3-state Potts model on the stuffed honeycomb lattice, with J₁, J₁′, J₂ and J₂′

The infinite stuffed honeycomb lattice consists of the integer points (x, y), of type A where x − y is divisible by 3 and B elsewhere, with metric R² = x² + xy + y². Each site has one of 3 colours s, and H = Σ J δ(sᵢ, sⱼ), counting each pair once, with couplings labelled by symmetry class.

class | R² | example | pairs per site
1 | 1 | (0,0) to (1,0), A–B | 2
1′ | 1 | (1,0) to (0,1), B–B | 1
2 | 3 | (2,0) to (0,1), B–B | 2
2′ | 3 | (0,0) to (1,1), A–A | 1

Bound the ground-state energy per site, E₀, for (J₁, J₁′, J₂, J₂′) = (2, −2, 1, 1), (6, 3, 6, −1), (−3, 3, −1, 3) and (−6, 5, 1, 6).

With spatial averages P = ⟨δ(sᵢ, sⱼ)⟩, the energy per site is E = 2J₁P₁ + J₁′P₁′ + 2J₂P₂ + J₂′P₂′. An inequality that holds in every state of a small cluster can be averaged over all the cluster's symmetry images. That makes it a linear constraint on these moments in any configuration, periodic or not. Below, a, b, c, … are the values on a cluster's sites, in order, and brackets give the classes of their pairs. Each step adds a constraint that the last optimum violates, and minimizes E again. The steps were picked from a wider search, with the final certificate known.

For (2, −2, 1, 1), E = 4P₁ − 2P₁′ + 2P₂ + P₂′. Term by term, E ≥ −2 at the moments (P₁, P₁′, P₂, P₂′) = (0, 1, 0, 0).
On the triangle a (1,0), b (2,0), c (0,1) [ab, ac in class 1′; bc in 2], weights −1, 1, 1 give ⟨Σ N²⟩ = 3 − 4P₁′ + 2P₂ ≥ 1, or L₁ = 1 − 2P₁′ + P₂ ≥ 0. Here N is the total weight of the sites of one colour, and 3 integers with a given sum have the least Σ N² when as equal as possible. It was −1 at the last optimum; now linear programming gives E ≥ −1 at (0, 1/2, 0, 0).
On the rhombus a (0,0), b (1,0), c (0,1), d (1,1) [ab, ac, bd, cd in 1; bc in 1′; ad in 2′], unit weights give ⟨Σ N²⟩ = 4 + 8P₁ + 2P₁′ + 2P₂′ ≥ 4+1+1, or L₂ = −1 + 4P₁ + P₁′ + P₂′ ≥ 0. It was −1/2; now E ≥ −1/2 at (0, 1/2, 0, 1/2).
On the centred triangle a (1,−1), b (1,0), c (2,0), d (0,1) [ab, bc, bd in 1′; ac, ad, cd in 2], weights 1, −1, 1, 1 give ⟨Σ N²⟩ = 4 − 6P₁′ + 6P₂ ≥ 1+1, or L₃ = 1 − 3P₁′ + 3P₂ ≥ 0. It was −1/2; now E ≥ −1/3 at (0, 2/3, 1/3, 1/3).
The certificate is E + 1/3 = L₁ + L₂ + (1/3)L₃, in which no term is negative. From above, a search of periodic cells suggests colour 1 where x − y ≡ 0, 4, 5 mod 9; colour 2 for 1, 2, 6; otherwise colour 3 (9-site cell). Per cell 0 of 18, 6 of 9, 6 of 18 and 3 of 9 pairs are alike, which matches the optimum, so E₀ = −1/3.
Relative to the ordering energy (a uniformly random configuration’s energy minus this one’s), 5/3 + 1/3 = 2, the gap went 83%, 33%, 8.3%, 0, and dropping one constraint reopens it to 17% (L₁), 17% (L₂) or 8.3% (L₃). For general couplings the multipliers are J₂′ − J₁′ − 2J₂ on L₁, J₂′ on L₂, (J₁′ + 4J₂ − J₂′)/3 on L₃ and 2J₁ − 4J₂′ on P₁. Varying J₁′ alone, the proof holds for −3 ≤ J₁′ ≤ −1.

For (6, 3, 6, −1), E = 12P₁ + 3P₁′ + 12P₂ − P₂′. With L₁ to L₃, E ≥ −1 at (0, 0, 0, 1).
On the centred triangle a (1,−1), b (−1,0), c (0,0), d (0,1) [ac, bc, cd in 1; ab, ad, bd in 2], unit weights give ⟨Σ N²⟩ = 4 + 6P₁ + 6P₂ ≥ 4+1+1, or L₄ = −1 + 3P₁ + 3P₂ ≥ 0. It was −1; now E ≥ 3 at (0, 0, 1/3, 1).
On the rhombus a (0,0), b (1,0), c (−1,1), d (0,1) [ab, ac, ad in 1; bd, cd in 1′; bc in 2], unit weights give ⟨Σ N²⟩ = 4 + 6P₁ + 4P₁′ + 2P₂ ≥ 4+1+1, or L₅ = −1 + 3P₁ + 2P₁′ + P₂ ≥ 0. It was −2/3, but (1/3, 0, 0, 1) still reaches 3.
On the sites of L₃, unit weights give ⟨Σ N²⟩ = 4 + 6P₁′ + 6P₂ ≥ 4+1+1, or L₆ = −1 + 3P₁′ + 3P₂ ≥ 0. It was −1; now E ≥ 7/2 at (1/6, 1/6, 1/6, 1).
On (0,0), (2,0), (1,1) [bc in 1; ac in 2′; ab in a further class 3, with R² = 4], weights −1, 1, 1 give ⟨Σ N²⟩ = 3 + 2P₁ − 2P₂′ − 2P₃ ≥ 1, or 1 + P₁ − P₂′ − P₃ ≥ 0. On a (1,−1), b (0,0), c (1,0), d (2,0), e (0,1) [ab, bc, be in 1; ac, cd, ce in 1′; ad, ae, de in 2; bd in 3], unit weights give ⟨Σ N²⟩ = 5 + 6P₁ + 6P₁′ + 6P₂ + 2P₃ ≥ 4+4+1, or −2 + 3P₁ + 3P₁′ + 3P₂ + P₃ ≥ 0. Adding these two cancels P₃ and leaves L₇ = −1 + 4P₁ + 3P₁′ + 3P₂ − P₂′ ≥ 0. It was −1/3; now E ≥ 15/4 at (1/4, 1/4, 1/12, 1).
The certificate is E − 15/4 = 3L₄ + (1/4)L₆ + (3/4)L₇ + (1/4)(1 − P₂′). Take colour 1 where 7x − y ≡ 1, 4, 7, 11, 14, 17 mod 24; colour 2 for 2, 5, 13, 16, 19, 23; otherwise colour 3 (24-site cell). Per cell 12 of 48, 6 of 24, 4 of 48 and 24 of 24 pairs are alike, which matches the optimum, so E₀ = 15/4.
Relative to the ordering energy, 26/3 − 15/4 = 59/12, the gap went 97%, 15%, 15%, 5.1%, 0, and dropping one constraint reopens it to 38% (L₄), 1.7% (L₆) or 5.1% (L₇). The simpler choice of colour 1 where x − y ≡ 1, 5 mod 6; colour 2 for 2, 4; otherwise colour 3 (6-site cell) has moments (0, 1/3, 1/3, 1), so the certificate's nonzero term is L₆ = 1, and it lies (1/4)·1 = 1/4 above the lower bound.

For (−3, 3, −1, 3), E = −6P₁ + 3P₁′ − 2P₂ + 3P₂′. With L₁ to L₇, E ≥ −8 at (1, 0, 1, 0).
On (0,0), (1,0), (0,1) [ab, ac in 1; bc in 1′], weights −1, 1, 1 give ⟨Σ N²⟩ = 3 − 4P₁ + 2P₁′ ≥ 1, or L₈ = 1 − 2P₁ + P₁′ ≥ 0. It was −1; now E ≥ −5 at (1, 1, 1, 0).
On the centred triangle a (2,−1), b (0,0), c (1,0), d (1,1) [ac, bc, cd in 1; ab, ad, bd in 2′], weights 1, 1, −1, 1 give ⟨Σ N²⟩ = 4 − 6P₁ + 6P₂′ ≥ 1+1, or L₉ = 1 − 3P₁ + 3P₂′ ≥ 0. It was −2; now E ≥ −9/2 at (1/2, 0, 1, 1/6).
On a (2,−1), b (0,0), c (1,0), d (2,0), e (0,1), f (1,1) [ac, ad, bc, be, cf, df, ef in 1; cd, ce in 1′; de in 2; ab, af, bf in 2′; ae, bd in 3], weights 1, 2, −1, 1, −2, 1 give ⟨Σ N²⟩ = 12 − 16P₁ + 2P₁′ − 4P₂ + 10P₂′ ≥ 1+1, or L₁₀ = 5 − 8P₁ + P₁′ − 2P₂ + 5P₂′ ≥ 0. It was −1/6; now E ≥ −22/5 at (1/2, 0, 1, 1/5).
On (0,0), (2,0), (0,1) [ac in 1; bc in 2; ab in 3], weights 1, 1, −1 give ⟨Σ N²⟩ = 3 − 2P₁ − 2P₂ + 2P₃ ≥ 1, or 1 − P₁ − P₂ + P₃ ≥ 0. On a (2,−1), b (0,0), c (1,0), d (0,1), e (1,1) [ac, bc, bd, ce, de in 1; cd in 1′; ab, ae, be in 2′; ad in 3], weights 1, 1, −1, −1, 1 give ⟨Σ N²⟩ = 5 − 10P₁ + 2P₁′ + 6P₂′ − 2P₃ ≥ 1, or 2 − 5P₁ + P₁′ + 3P₂′ − P₃ ≥ 0. Adding these two cancels P₃ and leaves L₁₁ = 3 − 6P₁ + P₁′ − P₂ + 3P₂′ ≥ 0. It was −2/5; now E ≥ −4 at (1/2, 0, 1, 1/3).
The certificate is E + 4 = L₁₁ + 2P₁′ + (1 − P₂). Take colour 1 where x − y ≡ 0, 2, 5 mod 6; otherwise colour 2 (6-site cell). Per cell 6 of 12, 0 of 6, 12 of 12 and 2 of 6 pairs are alike, which matches the optimum, so E₀ = −4.
Relative to the ordering energy, −2/3 + 4 = 10/3, the gap went 120%, 30%, 15%, 12%, 0, and dropping one constraint reopens it to 12% (L₁₁). For general couplings the multipliers are −J₁ − J₂′ on L₈, J₂′/3 on L₁₁, (3J₁ + 3J₁′ + 2J₂′)/3 on P₁′ and (−6J₂ − J₂′)/3 on (1 − P₂). Varying J₂ alone, the proof holds for J₂ ≤ −1/2.

For (−6, 5, 1, 6), E = −12P₁ + 5P₁′ + 2P₂ + 6P₂′. With L₁ to L₁₁, E ≥ −13/3 at (2/3, 1/3, 0, 1/3).
On (−1,0), (0,0), (0,1) [ab, bc in 1; ac in 2], weights 1, −1, 1 give ⟨Σ N²⟩ = 3 − 4P₁ + 2P₂ ≥ 1, or L₁₂ = 1 − 2P₁ + P₂ ≥ 0. It was −1/3, but (7/12, 1/6, 1/6, 1/4) still reaches −13/3.
On the sites of L₅, weights −1, 1, 1, 1 give ⟨Σ N²⟩ = 4 − 6P₁ + 4P₁′ + 2P₂ ≥ 1+1, or L₁₃ = 1 − 3P₁ + 2P₁′ + P₂ ≥ 0. It was −1/4; now E ≥ −4 at (1/2, 0, 1/2, 1/6).
On the centred hexagon a (1,0), b (2,0), c (0,1), d (1,1), e (2,1), f (0,2), g (1,2), with [ab] for δ(a, b), add these lines, whose means follow the arrows:
  −4([ad] + [bd] + [cd] + [de] + [df] + [dg]) → −24P₁
  3([ab] + [ac] + [be] + [cf] + [eg] + [fg]) → 18P₁′
  [ae] + [af] + [bc] + [bg] + [cg] + [ef] → 6P₂
Over 3⁷ states the least sum is −8, so L₁₄ = 4 − 12P₁ + 9P₁′ + 3P₂ ≥ 0. It was −1/2; now E ≥ −23/6 at (1/2, 1/6, 1/6, 1/6).
The certificate is E + 23/6 = (1/6)L₆ + 2L₉ + (1/2)L₁₄. Take colour 1 at (0,0), (3,1), (1,3); colour 2 at (3,0), (0,1), (2,1); otherwise colour 3, with periods (2,2), (−2,4) (12-site 2×2 cell). Per cell 12 of 24, 2 of 12, 4 of 24 and 2 of 12 pairs are alike, which matches the optimum, so E₀ = −23/6.
Relative to the ordering energy, 1/3 + 23/6 = 25/6, the gap went 12%, 12%, 4.0%, 0, and dropping one constraint reopens it to 4.0% (L₆), 26% (L₉) or 4.0% (L₁₄). For general couplings the multipliers are (2J₁ + J₁′ + 2J₂ + J₂′)/6 on L₆, J₂′/3 on L₉, 4J₂ − 2J₁ − 2J₁′ − J₂′ on L₁₃ and (2J₁ + 3J₁′ − 6J₂ + J₂′)/6 on L₁₄. Varying J₁′ alone, the proof holds for 4 ≤ J₁′ ≤ 5. Below 4 the structure is beaten by colour 1 where x − y ≡ 0, 1, 5 mod 6; otherwise colour 2 (6-site cell), with moments (2/3, 1/3, 1/3, 1/3).

The searches whose results were kept took 0.4 s.